A strict-correlation bound on the ground state of four electrons hopping on 10 sites of a kagome lattice

A finite lattice model has four spin-½ electrons, at most two per site. Along two unit vectors at 60°, the sites are A (2,0), B (2,1), C (3,1), D (4,1), E (5,1), F (2,2), G (1,3), H (2,3), J (0,4), K (2,4):

  A
   B C D E
    F
   G H
  J   K

The softened Coulomb pair energy 120/√(r² + 2) is rounded to w = 69, 54, 49, 40, 36, 32, 31, 28, 26 at squared distances r² = 1, 3, 4, 7, 9, 12, 13, 16, 19. A pair on one site has w = 85. A trap 3r² around F gives the rounded site energies v = A 12, B 3, C 3, D 9, E 21, F 0, G 3, H 3, J 12, K 12. With n_i counting the particles on site i, the Hamiltonian is Ĥ = T + Σ v_i n_i + W, where W is the total repulsion and T hops with amplitude −t = −10 along the bonds AB, BC, BF, CD, CF, DE, FG, FH, GH, GJ, HK. E₀ is its lowest eigenvalue.

Bounds are rounded outwards (lower ones down, upper ones up). Gaps come from the printed numbers.

The pair energies are
   A  B  C  D  E  F  G  H  J  K
A 85 69 54 40 31 49 40 36 32 28
B    85 69 49 36 69 54 49 40 36
C       85 69 49 69 49 54 36 40
D          85 69 54 40 49 31 40
E             85 40 32 40 26 36
F                85 69 69 49 49
G                   85 69 69 54
H                      85 54 69
J                         85 49
K                            85

Upper bounds. Without hopping, the best configuration (list of occupied sites) is AEJK, with repulsion 31 + 32 + 28 + 26 + 36 + 49 = 202 and site energy 57, so E₀ ≤ 259. A trial vector from diagonalizing 2025 states of least |S_z| gives E₀ ≤ 225.34, with ⟨n⟩ = A 0.75, B 0.23, C 0.08, D 0.28, E 0.69, F 0.20, G 0.38, H 0.37, J 0.63, K 0.39. Gaps are relative to the 33.66 that hopping gains.

Lower bounds. For any potential u, Ĥ = (T + Σ (v_i + u_i) n_i) + (W − Σ u_i n_i). The first part describes free fermions, and is at least the sum of its lowest filled levels, which are rounded down here. The second is classical, and is at least its minimum over the 615 configurations.
1. Take u = 0. The filled levels sum to −2·25.48 − 2·11.62 = −74.20. The classical minimum is 202, at AEJK. So E₀ ≥ 127.80 (gap 290%).
2. Take u = −v, which leaves bare hopping. The filled levels sum to −2·28.00 − 2·16.81 = −89.62. The classical minimum is 202 + 57 = 259, at AEJK. So E₀ ≥ 169.38 (gap 166%).
3. Take the mean field of the trial occupations, Σ_{j≠i} w_ij ⟨n_j⟩ + 42.5⟨n_i⟩, rounded and shifted: u = (5, 48, 55, 37, 0, 62, 51, 52, 16, 23). The filled levels sum to 2·13.72 + 2·17.17 = 61.78. The classical minimum is 273 − 159 = 114, at BDGK. So E₀ ≥ 175.78 (gap 147%).
4. Maximize over u, which is Kohn–Sham theory with the strictly correlated functional, and round: u = (8, 36, 48, 25, 0, 48, 37, 38, 9, 10). The filled levels sum to 2·11.16 + 2·14.55 = 51.42. The classical minimum is 255 − 93 = 162, at ACEG (tied with ACGK, ADGK, ADHJ, AEFJ and BEHJ). So E₀ ≥ 213.42 (gap 35%).

Before u is rounded, mixtures of the free ground states and of the classical minima share one density, A 0.67, B 0.33, C 0.13, D 0.29, E 0.62, F 0.24, G 0.41, H 0.34, J 0.59, K 0.37 (uncertified; rounding makes them total 3.99). The determinant of the filled levels is itself a trial state, with energy at most 248.0. The gap of 11.92 has two sources: the trial vector lies 4.46 above step 4's sum of levels and 7.46 above its classical minimum. Eight of the vector's likeliest configurations are
configuration | repulsion W | Σu | W − Σu above its minimum | probability
AEHJ | 31 + 36 + 32 + 40 + 26 + 54 = 219 | 55 | 2 | 0.102
AEJK | 31 + 32 + 28 + 26 + 36 + 49 = 202 | 27 | 13 | 0.083
AEGK | 31 + 40 + 28 + 32 + 36 + 54 = 221 | 55 | 4 | 0.057
AEFJ | 31 + 49 + 32 + 40 + 26 + 49 = 227 | 65 | 0 | 0.055
ADJK | 40 + 32 + 28 + 31 + 40 + 49 = 220 | 52 | 6 | 0.050
AEGH | 31 + 40 + 36 + 32 + 40 + 69 = 248 | 83 | 3 | 0.050
ADHJ | 40 + 36 + 32 + 49 + 31 + 54 = 242 | 80 | 0 | 0.045
AEGJ | 31 + 40 + 32 + 32 + 26 + 69 = 230 | 54 | 14 | 0.040

Changing the hopping, with u optimized anew and each gap relative to that hopping's gain:
t | E₀ ≥, with u = 0 | E₀ ≥, best u | E₀ ≤ | gap
1 | 203.2 | 258.4967 | 258.5325 | 7.7%
5 | 171.1 | 244.37 | 249.18 | 49%
10 | 127.8 | 213.42 | 225.34 | 35%
15 | 83.7 | 178.11 | 192.94 | 22%
50 | −228.6 | −116.79 | −97.01 | 5.6%
100 | −676.2 | −559.40 | −539.91 | 2.4%